Lattice gas on a chain with the infinite-range repulsion 243(1/3)ʳ, altered at short range

Each site of an infinite chain holds at most one classical particle, and every pair at distance r costs V(r) = 243(1/3)ʳ, except that V(2) = 3 and V(4) = 27. Bound the least energy per site, E₀, over all configurations of density θ = 1/5, 4/11, 1/2 or 2/3.

Bounds, including those on the terms of a sum, are rounded outwards (lower ones down, upper ones up). Gaps come from the printed bounds.

Number the particles along the chain. The distance from one to its k-th successor is an integer with mean k/θ. If a potential U is convex, Jensen's inequality says that it costs least when that distance takes only the two nearest integers. Summing over k gives Hubbard's lower bound.

Here V = 81, 3, 9, 27, 1, 1/3, … is not convex, as its second difference is −44 at r = 4. The greatest convex U below V differs from it in U(3) = 7/3 and U(4) = 5/3.

Another bound treats distances below R exactly, by a linear program over the frequencies of R-site windows. The positive tail can be dropped, or kept as a convex potential by extending it linearly inwards. For R = 5 the extension is 11/3, 3, 7/3 and 5/3 at r = 1, 2, 3 and 4, which leaves 232/3, 0, 20/3 and 76/3 for the windows. Hubbard's bound on the convex part is then added to theirs.

At θ = 1/5, k = 1 costs at least U(5) = 1 per particle. Each further step in k adds 5 to the distances, and all those terms add at least 0.00413. The sum, times θ, gives E₀ ≥ 0.20082. Particles at ⌊k/θ⌋ repeat 10000 and have just these distances, at all of which U = V, so they are a ground state, and the same series, rounded up, gives E₀ ≤ 0.20083.

At θ = 4/11, k = 1 to 4 cost at least (U(2) + 3U(3))/4 = 2.5, (U(5) + U(6))/2 ≥ 0.66666, (3U(8) + U(9))/4 ≥ 0.03086 and U(11) ≥ 0.00137 per particle. Each further 4 in k adds 11 to the distances, and all those terms add at least 0.000080. The sum, times θ, gives E₀ ≥ 1.1632. The most even pattern, 10100100100 repeated, has E ≤ 2.9815. Domains that repeat 10100101001010000 on 17/22 and 10100 on 5/22 of the chain do better, with E ≤ 2.1214. So Hubbard's bound leaves a gap of 45% of that energy. The table gives the lower bounds from windows, with their gaps.

R | tail dropped | tail kept
5 | 1.7727 (16%) | 2.0723 (2.3%)
6 | 2.0909 (1.4%) | 2.1127 (0.41%)
8 | 2.1161 (0.25%) | 2.1194 (0.094%)
10 | 2.1200 (0.066%) | 2.1209 (0.024%)

So 2.1209 ≤ E₀ ≤ 2.1214.

At θ = 1/2, k = 1 costs at least U(2) = 3 per particle. Each further step in k adds 2 to the distances, and all those terms add at least 2.041. The sum, times θ, gives E₀ ≥ 2.520. The most even pattern, 10 repeated, has E ≤ 15.188. Repeating 11010010 does better, with E ≤ 14.744. So Hubbard's bound leaves a gap of 83%.

R | tail dropped | tail kept
5 | 14.250 (3.4%) | 14.687 (0.39%)
6 | 14.625 (0.81%) | 14.743 (0.0068%)
8 | 14.722 (0.15%) | 14.743 (0.0068%)
10 | 14.742 (0.014%) | 14.743 (0.0068%)

So 14.743 ≤ E₀ ≤ 14.744, which meet to within rounding.

At θ = 2/3, k = 1 to 2 cost at least (U(1) + U(2))/2 = 42 and U(3) ≥ 2.333 per particle. Each further 2 in k adds 3 to the distances, and all those terms add at least 1.756. The sum, times θ, gives E₀ ≥ 30.726. The most even pattern, 110 repeated, has E ≤ 43.616. Repeating 111101011010 does better, with E ≤ 42.030. So Hubbard's bound leaves a gap of 27%.

R | tail dropped | tail kept
5 | 41.250 (1.9%) | 41.948 (0.20%)
6 | 41.833 (0.47%) | 42.022 (0.019%)
8 | 42.009 (0.050%) | 42.026 (0.0095%)
10 | 42.026 (0.0095%) | 42.029 (0.0024%)

So 42.029 ≤ E₀ ≤ 42.030, which meet to within rounding.

The linear programs took 0.4 s.